Barta's bound for the XXZ model on an 11-site fragment of the face-centred cubic lattice

For 11 spins 1/2, H = Σ (−SᵢˣSⱼˣ − SᵢʸSⱼʸ + 2 SᵢᶻSⱼᶻ) over 18 bonds: 1–3, 1–5, 1–7, 2–4, 2–6, 2–8, 3–5, 3–7, 4–6, 4–8, 5–7, 5–9, 5–11, 6–8, 6–10, 6–11, 9–11, 10–11. Bound the lowest energy E with total Sᶻ = 1/2, and the step from E to the lowest energy with Sᶻ = 3/2.

Bounds are rounded outwards (lower ones down, upper ones up) unless marked “about”, and the stars' minima are rounded down. Errors and the step's range come from the printed bounds.

Every exchange element is −1/2, though the graph has odd loops, so E ≥ min Hψ/ψ for any ψ > 0 on the 462 configurations with 5 spins down. If a counts antiparallel bonds, ψ = 1 has Hψ/ψ = 9 − 1.5a. As a is at most 12 and averages 18×2×5×6/(11×10) = 108/11, −9 ≤ E ≤ −5.727.

Take ψ = tᵃ with t = 1.6. Exchanging an antiparallel bond's spins adds −½t^(the change in a) to the diagonal energy. The worst configuration at each a:
a | configurations | down spins of the worst | Hψ/ψ
12 | 72 | {1,2,5,6,11} | −3 − ½(10 + 2t⁻¹) ≥ −8.625
11 | 126 | {1,2,3,9,10} | −2 − ½(t + 9 + t⁻¹) ≥ −7.613
10 | 109 | {1,2,4,5,9} | −1 − ½(3t² + t + 6) ≥ −8.640
9 | 60 | {1,2,5,9,11} | −½(t³ + 3t² + 5) ≥ −8.388
8 | 44 | {2,5,9,10,11} | 1 − ½(t³ + 3t² + t + 2 + t⁻²) ≥ −6.884
7 | 26 | {1,2,3,4,7} | 2 − ½(5t² + 2) ≥ −5.400
6 | 7 | {1,5,9,10,11} | 3 − ½(t⁵ + t³ + 2t² + 2) ≥ −7.851
5 | 12 | {1,2,3,5,7} | 4 − ½(t⁵ + t³ + t² + 2) ≥ −5.571
4 | 4 | {2,4,6,8,9} | 5 − ½(3t³ + 1) ≥ −1.644
2 | 2 | {1,3,5,7,9} | 7 − ½(t⁵ + t²) ≥ 0.477
So E ≥ −8.640. Raising t worsens the row a = 10, and lowering it a = 12. Numerically, those values of a hold 6.7% and 78% of the true state's weight.

For comparison, a star of d bonds with Sᶻ = m has its lowest level at −Δ/4 − ½√((d+1)²/4 + (Δ² − 1)m²) if |m| ≤ (d − 1)/2, where Δ = 2 is the zz coupling. Its polarized states, at Δd/4, lie higher. H is half the sum of the stars of 2, 3, 4 and 5 bonds around every site, with the minima −0.5 − ½√(1.5² + 3×0.5²), −0.5 − ½√(2² + 3×1²), −0.5 − ½√(2.5² + 3×1.5²) and −0.5 − ½√(3² + 3×2²), so E ≥ ½(−2×1.367 − 6×1.823 − 2.303 − 2×2.792) = −10.7795.

The eigenvector certifies −7.80947 ≤ E ≤ −7.80946. Barta's and Rayleigh's bounds, each optimized, with parameters counted after symmetry and errors relative to that upper end:
  tᵃ (1 parameter): −8.627 (10%) and −7.565 (3.1%)
  a factor per bond and site (8 parameters): −8.024 (2.7%) and −7.784 (0.33%)
  + pairs at distance 2 (12 parameters): −7.956 (1.9%) and −7.8084 (0.014%)
  + all pairs (12 parameters): −7.956 (1.9%) and −7.8084 (0.014%)
Rayleigh's best t is about 2.069, and at its unrounded value Barta's bound is about −25.6.

With 4 spins down, such functions give [−6.827, −6.7602]. So by them alone the step lies between −6.827 + 7.8084 = 0.9814 and −6.7602 + 7.956 = 1.1958. That sector's eigenvector certifies [−6.76150, −6.76149], and the two eigenvectors narrow the difference to [1.04796, 1.04798].